Staging in an intercalation compound, with V₃, V₄, V₅, V₆, V₇, W and μ

Each gallery of an infinite layered host is empty or full, n = 0 or 1, and full galleries must be at least 3 apart. The energy is the sum over i of w = V₃nᵢ₋₃nᵢ + V₄nᵢ₋₄nᵢ + V₅nᵢ₋₅nᵢ + V₆nᵢ₋₆nᵢ + V₇nᵢ₋₇nᵢ + Wnᵢ₋₆nᵢ₋₃nᵢ − μnᵢ. Bound the least energy per gallery, E₀, over all sequences, for (V₃, V₄, V₅, V₆, V₇, W, μ) = (1, 1, 2, 2, 2, −1, 1), (2, 1, 1, −1, 2, 2, 5) and (4, −4, 1, −1, −2, 1, 12).

A sequence is a walk v → v′ on 19 states, the last seven symbols, and w(x) is the cost of appending x, with × if that is forbidden. For any function u, u(v′) − u(v) telescopes, so E₀ ≥ min [w + u(v′) − u(v)] over all steps. Any cycle's mean cost is an upper bound, and the best u reaches the minimum mean cycle.

For (1, 1, 2, 2, 2, −1, 1), no step is cheaper than appending 1 to 0000000, so E₀ ≥ −1. Howard's policy iteration chooses one step p from each state, at first the cheapest. It keeps the best cycle, reroutes the states that miss it, and solves u(v) = w − (cycle mean) + u(v′) along p. The next round takes the steps of least w + u(v′). The table gives each round's p, after rerouting, and its u.

v | w(0) | w(1) | p₁ | u₁
0000000 | 0 | −1 | 1 | 0
0000001 | 0 | × | 0 | 7/8
0000010 | 0 | × | 0 | 3/4
0000100 | 0 | 0 | 0 | 5/8
0001000 | 0 | 0 | 0 | 1/2
0001001 | 0 | × | 0 | 7/8
0010000 | 0 | 1 | 0 | 3/8
0010001 | 0 | × | 0 | 7/8
0010010 | 0 | × | 0 | 3/4
0100000 | 0 | 1 | 0 | 1/4
0100001 | 0 | × | 0 | 7/8
0100010 | 0 | × | 0 | 3/4
0100100 | 0 | 1 | 0 | 5/8
1000000 | 0 | 1 | 0 | 1/8
1000001 | 0 | × | 0 | 7/8
1000010 | 0 | × | 0 | 3/4
1000100 | 0 | 2 | 0 | 5/8
1001000 | 0 | 2 | 0 | 1/2
1001001 | 0 | × | 0 | 7/8

Round 1: repeating (10000000) gives E₀ ≤ −1/8. Take u = u₁. Then no excess Δ = w + u(v′) − u(v) + 1/8 is negative:

v | u | Δ(0) | Δ(1)
0000000 | 0 | 1/8 | 0
0000001 | 7/8 | 0 | ×
0000010 | 3/4 | 0 | ×
0000100 | 5/8 | 0 | 3/8
0001000 | 1/2 | 0 | 1/2
0001001 | 7/8 | 0 | ×
0010000 | 3/8 | 0 | 13/8
0010001 | 7/8 | 0 | ×
0010010 | 3/4 | 0 | ×
0100000 | 1/4 | 0 | 7/4
0100001 | 7/8 | 0 | ×
0100010 | 3/4 | 0 | ×
0100100 | 5/8 | 0 | 11/8
1000000 | 1/8 | 0 | 15/8
1000001 | 7/8 | 0 | ×
1000010 | 3/4 | 0 | ×
1000100 | 5/8 | 0 | 19/8
1001000 | 1/2 | 0 | 5/2
1001001 | 7/8 | 0 | ×

Δ vanishes along 0000001 → 0000010 → 0000100 → 0001000 → 0010000 → 0100000 → 1000000 → 0000000 → 0000001, which repeats (00000001), which is stage 8, so E₀ = −μ/8 = −1/8. No other cycle ties. A cheapest fault, …(00000001) 000000001 (00000001)…, pays 1/8 on 0000000 → 0000000. Now vary μ alone. As E₀ is concave, certificates at the crossings and limits (not shown) prove the whole table.

a ground state | E₀ | range
(0) | 0 | μ ≤ 0
(00000001) | −μ/8 | 0 ≤ μ ≤ 8/5
(00000001001) | (1 − 2μ)/11 | 8/5 ≤ μ ≤ 7/3
(0001) | (1 − μ)/4 | 7/3 ≤ μ ≤ 5
(001) | (2 − μ)/3 | μ ≥ 5

For (2, 1, 1, −1, 2, 2, 5), no step is cheaper than appending 1 to 0100000, so E₀ ≥ −1 − 5 = −6.

v | w(0) | w(1) | p₁ | u₁ | p₂ | u₂ | p₃ | u₃
0000000 | 0 | −5 | 1 | −14/3 | 1 | −14/3 | 1 | −1
0000001 | 0 | × | 0 | −1/3 | 0 | −1/3 | 0 | 3
0000010 | 0 | × | 0 | −1 | 0 | −1 | 0 | 2
0000100 | 0 | −3 | 1 | −5/3 | 1 | −5/3 | 0 | 1
0001000 | 0 | −4 | 1 | −5/3 | 0 | −13/3 | 1 | 0
0001001 | 0 | × | 0 | 2/3 | 0 | 2/3 | 0 | 3
0010000 | 0 | −4 | 1 | −11/3 | 0 | −5 | 0 | −1
0010001 | 0 | × | 0 | 5/3 | 0 | −7/3 | 0 | 3
0010010 | 0 | × | 0 | 0 | 0 | 0 | 0 | 2
0100000 | 0 | −6 | 1 | −17/3 | 1 | −17/3 | 1 | −2
0100001 | 0 | × | 0 | −1/3 | 0 | −1/3 | 0 | 3
0100010 | 0 | × | 0 | 1 | 0 | −3 | 0 | 2
0100100 | 0 | −2 | 1 | −2/3 | 1 | −2/3 | 0 | 1
1000000 | 0 | −3 | 1 | −8/3 | 0 | −4 | 0 | 0
1000001 | 0 | × | 0 | −1/3 | 0 | −1/3 | 0 | 3
1000010 | 0 | × | 0 | −1 | 0 | −1 | 0 | 2
1000100 | 0 | −1 | 1 | 1/3 | 0 | −11/3 | 0 | 1
1001000 | 0 | −2 | 1 | 1/3 | 0 | −13/3 | 0 | 0
1001001 | 0 | × | 0 | 2/3 | 0 | 2/3 | 0 | 3

Gaps are relative to the full range of the energy per gallery, from the minimum to the maximum mean cycle, 1.
Round 1: repeating (010) gives E₀ ≤ −2/3. The worst step, 1001000 → 0010000, gives E₀ ≥ −11/3 − 1/3 = −4, a gap of 333%.
Round 2: repeating (010) gives E₀ ≤ −2/3. The worst step, 0100100 → 1001000, gives E₀ ≥ −13/3 + 2/3 = −11/3, a gap of 300%.
Round 3: repeating (1000) gives E₀ ≤ −1. Take u = u₃. Then no excess Δ = w + u(v′) − u(v) + 1 is negative:

v | u | Δ(0) | Δ(1)
0000000 | −1 | 1 | 0
0000001 | 3 | 0 | ×
0000010 | 2 | 0 | ×
0000100 | 1 | 0 | 0
0001000 | 0 | 0 | 0
0001001 | 3 | 0 | ×
0010000 | −1 | 0 | 1
0010001 | 3 | 0 | ×
0010010 | 2 | 0 | ×
0100000 | −2 | 3 | 0
0100001 | 3 | 0 | ×
0100010 | 2 | 0 | ×
0100100 | 1 | 0 | 1
1000000 | 0 | 0 | 1
1000001 | 3 | 0 | ×
1000010 | 2 | 0 | ×
1000100 | 1 | 0 | 2
1001000 | 0 | 0 | 2
1001001 | 3 | 0 | ×

Δ vanishes along 0010001 → 0100010 → 1000100 → 0001000 → 0010001, which repeats (0001), which is stage 4, so E₀ = (V₄ − μ)/4 = −1. Other cycles, such as (000001) and (000001001), have no excess either. In all, 15 steps on 13 states lie on such cycles. The largest eigenvalue of their adjacency matrix is the root 1.1789 of x¹³ − x⁹ − x⁷ − x⁴ + 1, whose logarithm, 0.165, is the residual entropy per gallery. Now vary μ alone.

a ground state | E₀ | range
(0) | 0 | μ ≤ −1
(000001) | (−1 − μ)/6 | −1 ≤ μ ≤ 5
(0001) | (1 − μ)/4 | 5 ≤ μ ≤ 9
(001) | (3 − μ)/3 | μ ≥ 9

For (4, −4, 1, −1, −2, 1, 12), no step is cheaper than appending 1 to 1001000, so E₀ ≥ −4 − 2 − 12 = −18.

v | w(0) | w(1) | p₁ | u₁ | p₂ | u₂
0000000 | 0 | −12 | 1 | −20/3 | 1 | 4
0000001 | 0 | × | 0 | 8/3 | 0 | 12
0000010 | 0 | × | 0 | 0 | 0 | 8
0000100 | 0 | −8 | 1 | −8/3 | 0 | 4
0001000 | 0 | −16 | 1 | −38/3 | 1 | 0
0001001 | 0 | × | 0 | 8/3 | 0 | 10
0010000 | 0 | −11 | 1 | −17/3 | 1 | 5
0010001 | 0 | × | 0 | 2/3 | 0 | 12
0010010 | 0 | × | 0 | 0 | 0 | 6
0100000 | 0 | −13 | 1 | −23/3 | 1 | 3
0100001 | 0 | × | 0 | 8/3 | 0 | 12
0100010 | 0 | × | 0 | −2 | 0 | 8
0100100 | 0 | −8 | 1 | −8/3 | 0 | 2
1000000 | 0 | −14 | 1 | −26/3 | 1 | 2
1000001 | 0 | × | 0 | 8/3 | 0 | 12
1000010 | 0 | × | 0 | 0 | 0 | 8
1000100 | 0 | −10 | 1 | −14/3 | 0 | 4
1001000 | 0 | −18 | 1 | −44/3 | 1 | −2
1001001 | 0 | × | 0 | 8/3 | 0 | 10

Gaps are relative to the full range, 4.
Round 1: repeating (010) gives E₀ ≤ −8/3. The worst step, 0100100 → 1001000, gives E₀ ≥ −44/3 + 8/3 = −12, a gap of 233%.
Round 2: repeating (1000) gives E₀ ≤ −4. Take u = u₂. Then no excess Δ = w + u(v′) − u(v) + 4 is negative:

v | u | Δ(0) | Δ(1)
0000000 | 4 | 4 | 0
0000001 | 12 | 0 | ×
0000010 | 8 | 0 | ×
0000100 | 4 | 0 | 2
0001000 | 0 | 9 | 0
0001001 | 10 | 0 | ×
0010000 | 5 | 2 | 0
0010001 | 12 | 0 | ×
0010010 | 6 | 0 | ×
0100000 | 3 | 3 | 0
0100001 | 12 | 0 | ×
0100010 | 8 | 0 | ×
0100100 | 2 | 0 | 4
1000000 | 2 | 6 | 0
1000001 | 12 | 0 | ×
1000010 | 8 | 0 | ×
1000100 | 4 | 0 | 0
1001000 | −2 | 11 | 0
1001001 | 10 | 0 | ×

Δ vanishes along 0010001 → 0100010 → 1000100 → 0001000 → 0010001, which repeats (0001), which is stage 4, so E₀ = (V₄ − μ)/4 = −4. Other cycles, such as (0001001), have no excess either. In all, 9 steps on 8 states lie on such cycles. The largest eigenvalue of their adjacency matrix is the root 1.1382 of x⁷ − x³ − 1, whose logarithm, 0.129, is the residual entropy per gallery. Now vary μ alone.

a ground state | E₀ | range
(0) | 0 | μ ≤ −4
(0001) | (−4 − μ)/4 | −4 ≤ μ ≤ 12
(0001001) | (−4 − 2μ)/7 | 12 ≤ μ ≤ 40
(001) | (4 − μ)/3 | μ ≥ 40